Barta's bound for the Heisenberg model on a polyhedron of 8 quadrilaterals and 3 hexagons

For 16 spins 1/2, H = Σ Sᵢ·Sⱼ over 25 bonds: the path 1–2–…–16, 1–4, 1–10, 2–11, 3–16, 5–8, 6–15, 7–14, 8–13, 9–12, 11–16. Bound the lowest energy E with total Sᶻ = 0, and the step from E to the lowest energy with Sᶻ = 1.

Bounds are rounded outwards (lower ones down, upper ones up) unless marked “about”. Errors and the step's range come from the printed bounds.

Rotating the sublattice {1,3,5,7,9,11,13,15} by π about z (Marshall) makes every exchange element −1/2, so E ≥ min Hψ/ψ for any ψ > 0 on the 12,870 configurations with 8 spins down. By Lieb–Mattis the ground state has spin (8 − 8)/2 = 0, so E is its energy. If a counts antiparallel bonds, ψ = 1 has Hψ/ψ = 6.25 − a. As a is at most 25 and averages 25×2×8×8/(16×15) = 40/3, −18.75 ≤ E ≤ −7.083.

Take ψ = tᵃ with t = 1.3. Exchanging an antiparallel bond's spins adds −½t^(the change in a) to the diagonal energy. The worst configuration at each a:
a | configurations | down spins of the worst | Hψ/ψ
25 | 2 | {1,3,5,7,9,11,13,15} | −6.25 − ½(17t⁻⁴ + 8t⁻⁵) ≥ −10.304
21 | 38 | {1,3,5,7,11,12,13,15} | −4.25 − ½(t⁴ + 2t⁻¹ + 2t⁻² + 4t⁻³ + 12t⁻⁴) ≥ −10.051
20 | 54 | {1,2,3,5,7,9,13,15} | −3.75 − ½(t⁵ + 2 + 6t⁻² + 7t⁻⁴ + 4t⁻⁵) ≥ −10.146
19 | 154 | {2,3,5,8,10,12,14,15} | −3.25 − ½(8 + 2t⁻¹ + 2t⁻² + 4t⁻³ + 3t⁻⁴) ≥ −10.047
18 | 282 | {2,4,6,8,10,11,13,15} | −2.75 − ½(2t + 7 + 2t⁻¹ + 4t⁻² + t⁻³ + 2t⁻⁴) ≥ −10.081
17 | 586 | {1,3,5,6,11,12,13,14} | −2.25 − ½(t⁴ + t³ + t + 4 + 2t⁻¹ + 3t⁻² + t⁻³ + 4t⁻⁴) ≥ −10.012
16 | 1148 | {1,2,5,7,8,11,12,15} | −1.75 − ½(t⁴ + 4t + 6 + 4t⁻² + t⁻⁴) ≥ −10.137
15 | 1610 | {3,4,6,7,10,11,12,14} | −1.25 − ½(t⁵ + 2t + 12) ≥ −10.407
14 | 2068 | {1,3,4,6,9,12,13,15} | −0.75 − ½(t⁵ + 2t² + 2t + 9) ≥ −10.097
13 | 2314 | {1,2,5,6,11,12,13,15} | −0.25 − ½(3t⁴ + 4t + 6) ≥ −10.135
12 | 1754 | {1,4,6,9,10,12,14,15} | 0.25 − ½(t⁵ + 2t⁴ + t³ + t² + t + 6) ≥ −10.057
11 | 1538 | {1,2,6,7,10,11,12,14} | 0.75 − ½(2t⁵ + 2t⁴ + 2t² + 5) ≥ −10.010
10 | 598 | {2,5…11} | 1.25 − ½(t⁵ + 3t⁴ + t³ + 3t² + t + 1) ≥ −9.675
9 | 536 | {1,2,3,4,7,8,13,14} | 1.75 − ½(t⁵ + 5t⁴ + t³ + t² + t) ≥ −9.841
8 | 98 | {1,2,3,4,6,7,14,15} | 2.25 − ½(2t⁵ + 2t⁴ + 4t²) ≥ −7.700
7 | 74 | {1,4…10} | 2.75 − ½(2t⁵ + 5t⁴) ≥ −8.104
6 | 4 | {1,2,8…13} | 3.25 − ½(t⁵ + 3t⁴ + 2t³) ≥ −5.088
5 | 12 | {1,2,3,4,9,10,11,12} | 3.75 − ½(t⁵ + 2t⁴ + t³ + t²) ≥ −2.907
So E ≥ −10.407. Raising t worsens the row a = 15, and lowering it a = 25. Numerically, those values of a hold 7.2% and 13% of the true state's weight.

For comparison, H is the sum of the stars of 3 and 4 bonds around {1,3,5,7,9,11,13,15}, with the minima −(3 + 2)/4 and −(4 + 2)/4, so E ≥ −7×1.25 − 1.5 = −10.25.

The eigenvector certifies −9.41557 ≤ E ≤ −9.41556. Barta's and Rayleigh's bounds, each optimized, with parameters counted after symmetry and errors relative to that upper end:
  tᵃ (1 parameter): −10.368 (10%) and −9.141 (2.9%)
  a factor per bond (13 parameters, 0.1 s): −10.170 (8.0%) and −9.163 (2.7%)
  + pairs at distance 2 (32 parameters, 0.4 s): −10.074 (7.0%) and −9.265 (1.6%)
  + all pairs (56 parameters, 2 s): −9.864 (4.8%) and −9.323 (0.98%)
Rayleigh's best t is about 1.407, and at its unrounded value Barta's bound is about −13.9.

With 7 spins down, such functions give [−9.442, −8.904]. So by them alone the singlet–triplet gap lies between −9.442 + 9.323 = −0.119 and −8.904 + 9.864 = 0.96, which doesn't even show its sign. That sector's eigenvector certifies [−8.94726, −8.94725], and the two eigenvectors narrow the difference to [0.4683, 0.46832].